Certified bond orders and charges of benzimidazole in the Hubbard model

The molecule is C₇H₆N₂, with the SMILES c1ccc2[nH]cnc2c1. Its nine heavy atoms, numbered in that order, have one π orbital each, and the 10 bonds are 1–2–…–9, 1–9 and 4–8. The Hamiltonian is H = −t Σ hᵢⱼ + Σ εᵢnᵢ + U Σ nᵢ↑nᵢ↓, where hᵢⱼ = Σσ (c†ᵢσ cⱼσ + h.c.) hops along a bond. Here t = 1 and U = 2, so energies are in units of t. The site energy εᵢ is −2.5 on nitrogen 5, −0.5 on nitrogen 7, and 0 elsewhere.

Consider the lowest state of this finite lattice model with 10 π electrons and total spin S = Sᶻ = 0, or the equal mixture if there are several. We bound its expectation values of 12 local operators X, such as h₆₇, n₅, n₆↑n₆↓ and S₆·S₇. A bond's order is ⟨hᵢⱼ⟩/2.

Bounds are rounded outwards (lower ones down, upper ones up). Ratios and percentages come from the printed numbers.

The Hückel levels are −3.282, −1.981, −1.514, −0.890, −0.717, 0.796, 1.122, 1.342 and 2.124, so 10 free electrons close a shell below a gap of 1.513. Atom by atom, the frontier orbitals are (0.06, 0.45, 0.26, −0.26, −0.10, 0.44, 0.42, −0.35, −0.41) at −0.717 and (0.12, 0.34, −0.39, −0.03, 0.19, −0.60, 0.28, 0.23, −0.44) at 0.796. A Lanczos vector of spin 0 over 15,876 determinants shows that the lowest singlet has ⟨H⟩ ≤ −11.4614, against −10.9402 for the best determinant found, a correlation energy of 0.5212. So that singlet's ⟨X⟩ lies between the least and greatest values over all moments that obey its ceiling on ⟨H⟩, make ⟨A†B⟩ a positive semidefinite matrix, and have ⟨A†Z⟩ = 0 for Z = Σnᵢ − 10 and the total Sᶻ and S⁺. They are also invariant under spin rotations. A and B run over 1, cᵢσ, nᵢ, nᵢ↑nᵢ↓, cᵢ↑cᵢ↓ and the spins Sᵢ and the families below, together with adjoints, spin-rotated images and i ↔ j.

level | added | moments | ⟨H⟩ ≥ | room under the ceiling | room/correlation energy | seconds for all X
1 | nᵢ↓cᵢ↑ on the 9 atoms | 378 | −11.7260 | 0.2646 | 51% | 2.4
2 | Sᶻᵢcⱼ↑ + S⁻ᵢcⱼ↓ on the 10 bonds | 825 | −11.5762 | 0.1148 | 22% | 13
3 | c†ᵢσ cⱼσ′ and cᵢσ cⱼσ′ on the 10 bonds; c†ⱼ↓cᵢ↑cᵢ↓ on the 10 bonds | 1948 | −11.5489 | 0.0875 | 17% | 94
4 | stationarity conditions, ⟨[H, A†B]⟩ = 0, true of any eigenstate, for A and B of the form cᵢ↑ or nᵢ↓cᵢ↑ | 2036 | −11.5473 | 0.0859 | 16% | 110

Each end of each interval on ⟨X⟩ has its own verified certificate.

X | free electrons | level 1 | level 2 | level 3 | level 4 | trial state
h₁₂ | 1.274 | [0.54, 1.69] | [0.78, 1.54] | [0.840, 1.497] | [0.980, 1.359] | 1.187
h₁₉ | 1.396 | [0.65, 1.76] | [0.92, 1.64] | [0.982, 1.599] | [1.119, 1.481] | 1.342
h₂₃ | 1.377 | [0.63, 1.75] | [0.90, 1.63] | [0.968, 1.587] | [1.107, 1.465] | 1.329
h₄₅ | 0.670 | [0.21, 1.27] | [0.43, 1.11] | [0.477, 1.067] | [0.657, 0.886] | 0.775
h₆₇ | 1.582 | [0.81, 1.83] | [1.13, 1.74] | [1.185, 1.714] | [1.314, 1.584] | 1.504
h₆₇ − h₄₅ | 0.912 | [−0.13, 1.39] | [0.20, 1.17] | [0.271, 1.111] | [0.489, 0.877] | 0.729
n₅ | 1.791 | [1.41, 1.94] | [1.52, 1.88] | [1.546, 1.856] | [1.661, 1.766] | 1.721
n₆ | 0.800 | [0.60, 1.33] | [0.72, 1.19] | [0.748, 1.155] | [0.891, 1.015] | 0.951
n₅↑n₅↓ | 0.802 | [0.44, 0.94] | [0.54, 0.88] | [0.570, 0.860] | [0.672, 0.777] | 0.733
n₆↑n₆↓ | 0.160 | [0.01, 0.39] | [0.04, 0.30] | [0.057, 0.275] | [0.117, 0.200] | 0.155
S₄·S₅ | −0.042 | [−0.46, 0.46] | [−0.186, 0.012] | [−0.160, 0.000] | [−0.126, −0.020] | −0.065
S₆·S₇ | −0.235 | [−0.65, 0.65] | [−0.49, −0.17] | [−0.458, −0.197] | [−0.380, −0.254] | −0.332

Level 2 proves that bond 6–7 has a higher order than 4–5. Level 4 proves that the interaction lowers ⟨S₆·S₇⟩. No level proves that atom 6 has a positive π charge, as in the trial state. Subtracting level 4's intervals of h₆₇ and h₄₅ would give [0.428, 0.927], 1.29 times as wide as bounding the difference itself. Stationarity narrows the intervals by 34% for S₄·S₅ up to 70% for n₆.

A worse trial state raises the ceiling. At level 3 the interval for h₄₅ then grows like this:

ceiling raised by | room | interval | width/√room
0 | 0.0875 | [0.477, 1.067] | 2.0
0.09 | 0.1775 | [0.342, 1.182] | 2.0
0.3 | 0.3875 | [0.118, 1.357] | 2.0
1 | 1.0875 | [−0.370, 1.682] | 2.0

From the first row to the third, the width goes as the room to the power 0.50, near the ½ expected if the least energy at fixed ⟨X⟩ is quadratic in ⟨X⟩.